Electrons at fillings 2/9, 4/11 and 4/5 of the lowest Landau level, in a square quantum well

Spin-polarized electrons on the infinite plane are confined to the lowest Landau level, with ν particles per flux quantum. Lengths are in magnetic lengths ℓ, and energies in e²/ℓ. The heights z and z′ are averaged over the lowest subband of a well of width 4, with density ∝ sin²(πz/4). The pair potential is v(r) = ⟨1/√(r² + (z − z′)²)⟩, with transform v̂(k) = (2π/k)⟨exp(−k|z − z′|)⟩. We bound ε, the least interaction energy per particle less the uniform mean field, in this projected model.

Bounds are rounded outwards: lower ones and their terms down, and upper ones (the trial states' energies) up. Gaps and percentages come from the printed numbers.

The guiding centres Rⱼ have a structure factor s = ⟨|Σⱼ exp(ik·Rⱼ)|²⟩/N ≥ 0, averaged over angles and without the mean density's peak. Write x = k² and [f] = ∫s f exp(−x/2) dx. A particle has on average aₘ = 2ν − 2(−1)ᵐ + [Lₘ] ≥ 0 partners of relative angular momentum m, with Laguerre's Lₘ(x). The statistics make aₘ = 0 for even m. Pairs of holes can't be negative in number either, so aₘ ≥ 8 − 4/ν for odd m. With U = v̂/(4π), ε = ε₀ + [U]/2, where ε₀ = −½∫U exp(−x/2) dx = −0.392745, rounded down. Since s ≥ 0, any W ≤ U has [W] ≤ [U]. A certificate is a W whose moment the constraints bound from below. Interval arithmetic proves each inequality for all x > 0.

Those are the pair constraints. For three-fermion operators O, ⟨O†O + OO†⟩ ≥ 0 gives matrix conditions on the same unknowns. T2 is for a pair with odd m and a hole with angular momentum j about it, up to some m + j. Its diagonal is aₘ/4 + [ψ] ≥ 1, where ψ = 2(i!/(i + l)!) xˡ Lᵢ⁽ˡ⁾(x)² exp(−x/2), i = min(m, j) and l = |m − j|. T1 is for three particles, up to some total angular momentum, and starts with 3a₁ + a₃ ≥ 16 − 16/(3ν).

ν = 2/9.
W = 0.2414L₀ + 0.0712L₁ + 0.0222L₂ + 0.0063L₃ = 0.3411 − 0.1345x + 0.0411x²/2 − 0.0063x³/6 ≤ U

x | 0.5 | 1 | 1.9 | 4 | 7.7 | 10 | 15
U | 0.4271 | 0.2550 | 0.1526 | 0.0807 | 0.0446 | 0.0349 | 0.0238
W | 0.2789 | 0.2261 | 0.1525 | 0.0647 | 0.0445 | 0.0011 | −0.5964

So [W] = 0.3722 − 0.6822ν + 0.0712a₁ + 0.0063a₃, and ε ≥ −0.39275 + 0.11030 = −0.28245.

ν = 4/11. Use T2 for m = 1 and j = 2, with ψ = x(2 − x)² exp(−x/2). The optimum with pair constraints alone violates it, with a₁/4 + [ψ] = 0.971.
W = 0.2088L₀ + 0.0533L₁ + 0.0108L₂ + 0.0014L₃ + 0.0076ψ = 0.2743 − 0.0791x + 0.015x²/2 − 0.0014x³/6 + 0.0076ψ ≤ U

x | 0.5 | 1 | 2.6 | 4 | 7.1 | 10.8 | 15
U | 0.4271 | 0.2550 | 0.1173 | 0.0807 | 0.0481 | 0.0325 | 0.0238
W | 0.2433 | 0.2071 | 0.1172 | 0.0794 | 0.0476 | 0.0296 | −0.0015

So [W] ≥ 0.13977 + 0.0472a₁ + 0.0076(a₁/4 + [ψ] − 1) + 0.0014(3a₁ + a₃ − 4/3), and ε ≥ −0.39275 + 0.06988 = −0.32287.

ν = 4/5.
W = 0.2472L₀ + 0.0754L₁ + 0.0242L₂ + 0.0073L₃ = 0.3541 − 0.1457x + 0.0461x²/2 − 0.0073x³/6 ≤ U

x | 0.5 | 1 | 1.8 | 4 | 7.6 | 10 | 15
U | 0.4271 | 0.2550 | 0.1596 | 0.0807 | 0.0451 | 0.0349 | 0.0238
W | 0.2869 | 0.2302 | 0.1594 | 0.0622 | 0.0441 | −0.0146 | −0.7514

So [W] = 0.05894 + 0.0754(a₁ − 3) + 0.0073(a₃ − 3), and ε ≥ −0.392745 + 0.029470 = −0.363275.

Upper bounds come from Hartree–Fock states. Uniform occupation gives νε₀, and each density wave adds its direct energy less its exchange.

State | ν = 2/9 | ν = 4/11 | ν = 4/5
uniform occupation | −0.0872 | −0.1428 | −0.31419
stripes | −0.2314 (period 5) | −0.2733 (period 4.4) | −0.35026 (period 5.2)
triangular Wigner crystal | −0.2622 | −0.2929 | −0.35822 (of holes)
triangular crystal of 2-particle bubbles | −0.2099 | −0.2729 | −0.34345 (of holes)

Optimized lower bounds follow, first from the pair constraints up to a given m, and last with one group of them left out.

Constraints | ν = 2/9 | ν = 4/11 | ν = 4/5 | Time
s ≥ 0 alone | −0.3928 | −0.3928 | −0.39275 | –
m ≤ 1 | −0.3007 | −0.3294 | −0.36850 | 0.05 s
m ≤ 3 | −0.2825 | −0.3246 | −0.36323 | 0.05 s
m ≤ 5 | −0.2786 | −0.3238 | −0.36187 | 0.06 s
m ≤ 7 | −0.2783 | −0.3238 | −0.36163 | 0.08 s
m ≤ 11 | −0.2781 | −0.3232 | −0.36163 | 0.1 s
m ≤ 15 | −0.2780 | −0.3231 | −0.36159 | 0.1 s
m ≤ 19 | −0.2779 | −0.3230 | −0.36156 | 0.1 s
pairs and T1 to 15 | −0.2779 | −0.3224 | −0.36156 | 0.2 s
pairs and T2 to 4 | −0.2779 | −0.3229 | −0.36156 | 0.2 s
pairs and T2 to 10 | −0.2773 | −0.3183 | −0.36148 | 0.4 s
pairs and T1 to 15 and T2 to 16 | −0.2757 | −0.3173 | −0.36124 | 1 s
m ≤ 19 without the statistics' zeros | −0.2780 | −0.3243 | −0.36159 | –
m ≤ 19 without aₘ ≥ 0 | −0.3261 | −0.3383 | −0.36156 | –
m ≤ 19 without hole pairs | – | – | −0.37561 | –

With gaps relative to the best trial state's gain over uniform occupation:
At ν = 2/9, −0.2757 ≤ ε ≤ −0.2622 (7.7%); T1 and T2 close 14% of the gap that pairs leave.
At ν = 4/11, −0.3173 ≤ ε ≤ −0.2929 (16%); T1 and T2 close 19% of the gap that pairs leave.
At ν = 4/5, −0.36124 ≤ ε ≤ −0.35822 (6.9%); T1 and T2 close 9.6% of the gap that pairs leave.

The first amplitudes at the relaxations' optima are uncertified, and 0 means under 0.0005.

m | 1 | 3 | 5 | 7
pseudopotential Vₘ | 0.397 | 0.265 | 0.213 | 0.182
ν = 2/9: aₘ with pair constraints | 0 | 0 | 0 | 3.39
with T1 and T2 | 0 | 0 | 1.17 | 0.84
in the best trial state | 0.03 | 0.31 | 1.03 | 1.64
ν = 4/11: aₘ with pair constraints | 0 | 1.10 | 4.73 | 0.67
with T1 and T2 | 0 | 2.16 | 2.14 | 1.02
in the best trial state | 0.41 | 1.70 | 2.13 | 1.38
ν = 4/5: aₘ with pair constraints | 3.00 | 3.00 | 3.00 | 3.21
with T1 and T2 | 3.00 | 3.00 | 3.09 | 3.28
in the best trial state | 3.00 | 3.04 | 3.18 | 3.35